A sum of squares for spinless fermions on a graph of five sites and five bonds

The c are fermion operators, and n = c†c. There are N particles. Enclose the lowest eigenvalue E₀ of
  (a) H = −2n₁n₂ − n₂n₃ − n₂n₄ − n₃n₄ − 2n₄n₅ + (c†₁c₂ + c†₂c₃ + 2c†₂c₄ + c†₃c₄ + c†₄c₅ + h.c.); N = 2
  (b) H = 2n₁n₂ + 2n₂n₃ − 2n₂n₄ + 2n₃n₄ + 2n₄n₅ + (c†₁c₂ + c†₂c₃ − 3c†₂c₄ + c†₃c₄ + c†₄c₅ + h.c.); N = 2

Bounds are rounded outwards (lower ones down, upper ones up). Unless stated otherwise, percentages come from the rounded numbers as printed.

(a) The aim is to write the energy as a constant plus squares A†A, whose means cannot be negative. H is unchanged by complex conjugation and the site permutation (1 5)(2 4). Average the ground state over the group that these generate, and write ≃ between operators that then have equal means. Then H ≃ 4c†₁c₂ + 4c†₂c₃ + 4c†₂c₄ − 4n₁n₂ − 2n₂n₃ − n₂n₄. Take
  A₁ = 10c₂ + 9c₃ + 10c₄ − 10n₃c₂ − 10n₃c₄
    A₁†A₁ = 100n₂ + 81n₃ + 100n₄ − 100n₂n₃ − 100n₃n₄ + (90c†₂c₃ + 100c†₂c₄ + 90c†₃c₄ − 100n₃c†₂c₄ + h.c.) ≃ 200n₂ + 81n₃ + 360c†₂c₃ + 200c†₂c₄ − 200n₂n₃ − 200n₃c†₂c₄
  A₂ = 5n₄c†₅ − 9n₅c†₄
    A₂†A₂ = 25n₄ + 81n₅ − 106n₄n₅ + (45c†₄c₅ + h.c.) ≃ 81n₁ + 25n₂ + 90c†₁c₂ − 106n₁n₂
  A₃ = 2c†₂ + 4c†₄ + n₂c†₄ − 2n₃c†₂ + 3n₃c†₄ − 7n₄c†₂
    A₃†A₃ = 20 + 5n₂ + 29n₃ + 5n₄ + 10n₂n₃ − 30n₂n₄ − 5n₃n₄ − 34n₂n₃n₄ + (25c†₂c₄ + 31n₃c†₂c₄ + h.c.) ≃ 20 + 10n₂ + 29n₃ + 50c†₂c₄ + 5n₂n₃ − 30n₂n₄ + 62n₃c†₂c₄ − 34n₂n₃n₄
  (Σn − 2) ≃ −2 + 2n₁ + 2n₂ + n₃, whose mean is 0
Let W = A₁†A₁ + 4A₂†A₂ + 3A₃†A₃ − 165(Σn − 2), and compare it with the energy term by term:
operator | coefficient in W | in 90H
c†₁c₂ | 4·90 = 360 | 360
c†₂c₃ | 360 | 360
c†₂c₄ | 200 + 3·50 = 350 | 360
n₁n₂ | 4·(−106) = −424 | −360
n₂n₃ | −200 + 3·5 = −185 | −180
n₂n₄ | 3·(−30) = −90 | −90
n₃ | 81 + 3·29 − 165 = 3 | 0
n₂ | 200 + 4·25 + 3·10 − 165·2 = 0 | 0
n₃c†₂c₄ | −200 + 3·62 = −14 | 0
n₁ | 4·81 − 165·2 = −6 | 0
n₂n₃n₄ | 3·(−34) = −102 | 0
1 | 3·20 − 165·(−2) = 390 | 0
So 90H ≃ W − 390 + 6n₁ − 3n₃ + 10c†₂c₄ + 64n₁n₂ + 5n₂n₃ + 14n₃c†₂c₄ + 102n₂n₃n₄. As ⟨W⟩ ≥ 0 and products of n's have means in [0, 1] and the other terms in [−½, ½], E₀ ≥ (−390 − 3 − 5 − 7)/90 = −9/2 = −4.5.

For an upper bound, take the state (unnormalized; a ket lists its sites' occupations, and its own creation operators stand in the order of those sites):
  |11000⟩ + |10100⟩ − 2|10010⟩ + |10001⟩ − 4|01100⟩ + 4|01010⟩ − 2|01001⟩ − 4|00110⟩ + |00101⟩ + |00011⟩ on sites 1, 2, 3, 4 and 5, with ⟨c†₁c₂⟩ = ⟨c†₄c₅⟩ = −14/61, ⟨c†₂c₃⟩ = ⟨c†₃c₄⟩ = −17/61, ⟨c†₂c₄⟩ = −20/61, ⟨n₁n₂⟩ = ⟨n₄n₅⟩ = 1/61, ⟨n₂n₃⟩ = ⟨n₂n₄⟩ = ⟨n₃n₄⟩ = 16/61
This gives 4·(−14/61) + 4·(−17/61) + 4·(−20/61) = −204/61 from the hopping and −4·(1/61) − 3·(16/61) = −52/61 from the interaction. So ⟨H⟩ = −256/61 ≤ −4.1967.

Hence −4.5 ≤ E₀ ≤ −4.1967, a gap of 9.1% of the energy that the trial state gains by hopping (3.344). Numerically (uncertified) E₀ ≈ −4.2114, so the lower bound has 95% of the slack. Of the unrounded lower bound's slack in the ground state, in shares rounded to add up, the squares in turn hold 2%, 26%, 34%, and the leftover terms 38%.

(b) Average as before. Then H ≃ 4c†₁c₂ + 4c†₂c₃ − 6c†₂c₄ + 4n₁n₂ + 4n₂n₃ − 2n₂n₄. Take
  A₁ = 5c₁ + 5c₂ + 2c₃ − 3c₄ + 3n₁c₂ − 3n₄c₂
    A₁†A₁ = 25n₁ + 25n₂ + 4n₃ + 9n₄ + 39n₁n₂ − 21n₂n₄ − 18n₁n₂n₄ + (25c†₁c₂ + 10c†₁c₃ − 15c†₁c₄ + 10c†₂c₃ − 15c†₂c₄ − 6c†₃c₄ + 6n₁c†₂c₃ − 9n₁c†₂c₄ − 15n₄c†₁c₂ − 6n₄c†₂c₃ + h.c.) ≃ 25n₁ + 34n₂ + 4n₃ + 50c†₁c₂ + 20c†₁c₃ − 30c†₁c₄ + 8c†₂c₃ − 30c†₂c₄ + 39n₁n₂ − 21n₂n₄ + 12n₁c†₂c₃ − 18n₁c†₂c₄ − 12n₂c†₃c₄ − 30n₄c†₁c₂ − 18n₁n₂n₄
  A₂ = 5c†₂ − 3c†₃ + 7c†₄ − 3c†₅ + 2n₂c†₄ − 2n₅c†₄
    A₂†A₂ = 92 + 7n₂ − 9n₃ − 49n₄ − 33n₅ − 32n₂n₄ − 8n₂n₅ + 24n₄n₅ + 8n₂n₄n₅ + (15c†₂c₃ − 45c†₂c₄ + 15c†₂c₅ + 21c†₃c₄ − 9c†₃c₅ + 15c†₄c₅ + 6n₂c†₃c₄ + 6n₂c†₄c₅ + 10n₅c†₂c₄ − 6n₅c†₃c₄ + h.c.) ≃ 92 − 33n₁ − 42n₂ − 9n₃ + 30c†₁c₂ − 18c†₁c₃ + 30c†₁c₄ + 72c†₂c₃ − 90c†₂c₄ + 24n₁n₂ − 8n₁n₄ − 32n₂n₄ − 12n₁c†₂c₃ + 20n₁c†₂c₄ + 12n₂c†₃c₄ + 12n₄c†₁c₂ + 8n₁n₂n₄
  A₃ = c₄c₂ + c₅c₂ (a D condition, as squares of pairs cc are called)
    A₃†A₃ = n₂n₄ + n₂n₅ + (n₂c†₄c₅ + h.c.) ≃ n₁n₄ + n₂n₄ + 2n₄c†₁c₂
  (Σn − 2) ≃ −2 + 2n₁ + 2n₂ + n₃, whose mean is 0
Let W = A₁†A₁ + A₂†A₂ + 8A₃†A₃ + 4(Σn − 2):
operator | in W | in 20H
c†₁c₂ | 50 + 30 = 80 | 80
c†₂c₃ | 8 + 72 = 80 | 80
c†₂c₄ | −30 − 90 = −120 | −120
n₁n₂ | 39 + 24 = 63 | 80
n₂n₃ | 0 | 80
n₂n₄ | −21 − 32 + 8 = −45 | −40
n₁ | 25 − 33 + 4·2 = 0 | 0
c†₁c₃ | 20 − 18 = 2 | 0
c†₁c₄ | −30 + 30 = 0 | 0
n₄c†₁c₂ | −30 + 12 + 8·2 = −2 | 0
n₂ | 34 − 42 + 4·2 = 0 | 0
n₃ | 4 − 9 + 4 = −1 | 0
n₁c†₂c₃ | 12 − 12 = 0 | 0
n₂c†₃c₄ | −12 + 12 = 0 | 0
n₁c†₂c₄ | −18 + 20 = 2 | 0
n₁n₂n₄ | −18 + 8 = −10 | 0
n₁n₄ | −8 + 8 = 0 | 0
1 | 92 + 4·(−2) = 84 | 0
So 20H ≃ W − 84 + n₃ − 2c†₁c₃ + 17n₁n₂ + 80n₂n₃ + 5n₂n₄ − 2n₁c†₂c₄ + 2n₄c†₁c₂ + 10n₁n₂n₄. Thus E₀ ≥ (−84 − 1 − 1 − 1)/20 = −4.35.

For an upper bound, take the state:
  3|11000⟩ − 2|10100⟩ + 5|10010⟩ − 3|10001⟩ + |01100⟩ − 6|01010⟩ + 5|01001⟩ + |00110⟩ − 2|00101⟩ + 3|00011⟩ on sites 1, 2, 3, 4 and 5, with ⟨c†₁c₂⟩ = ⟨c†₄c₅⟩ = −47/123, ⟨c†₂c₃⟩ = ⟨c†₃c₄⟩ = −22/123, ⟨c†₂c₄⟩ = 29/123, ⟨n₁n₂⟩ = ⟨n₄n₅⟩ = 3/41, ⟨n₂n₃⟩ = ⟨n₃n₄⟩ = 1/123, ⟨n₂n₄⟩ = 12/41
This gives 4·(−47/123) + 4·(−22/123) − 6·(29/123) = −150/41 from the hopping and 4·(3/41) + 4·(1/123) − 2·(12/41) = −32/123 from the interaction. So ⟨H⟩ = −482/123 ≤ −3.9186.

Hence −4.35 ≤ E₀ ≤ −3.9186, a gap of 12% of the energy that the trial state gains by hopping (3.659). Numerically E₀ ≈ −3.9326, so the lower bound has 97% of the slack. The squares hold 27%, 6%, 1%, and the leftover terms 66%.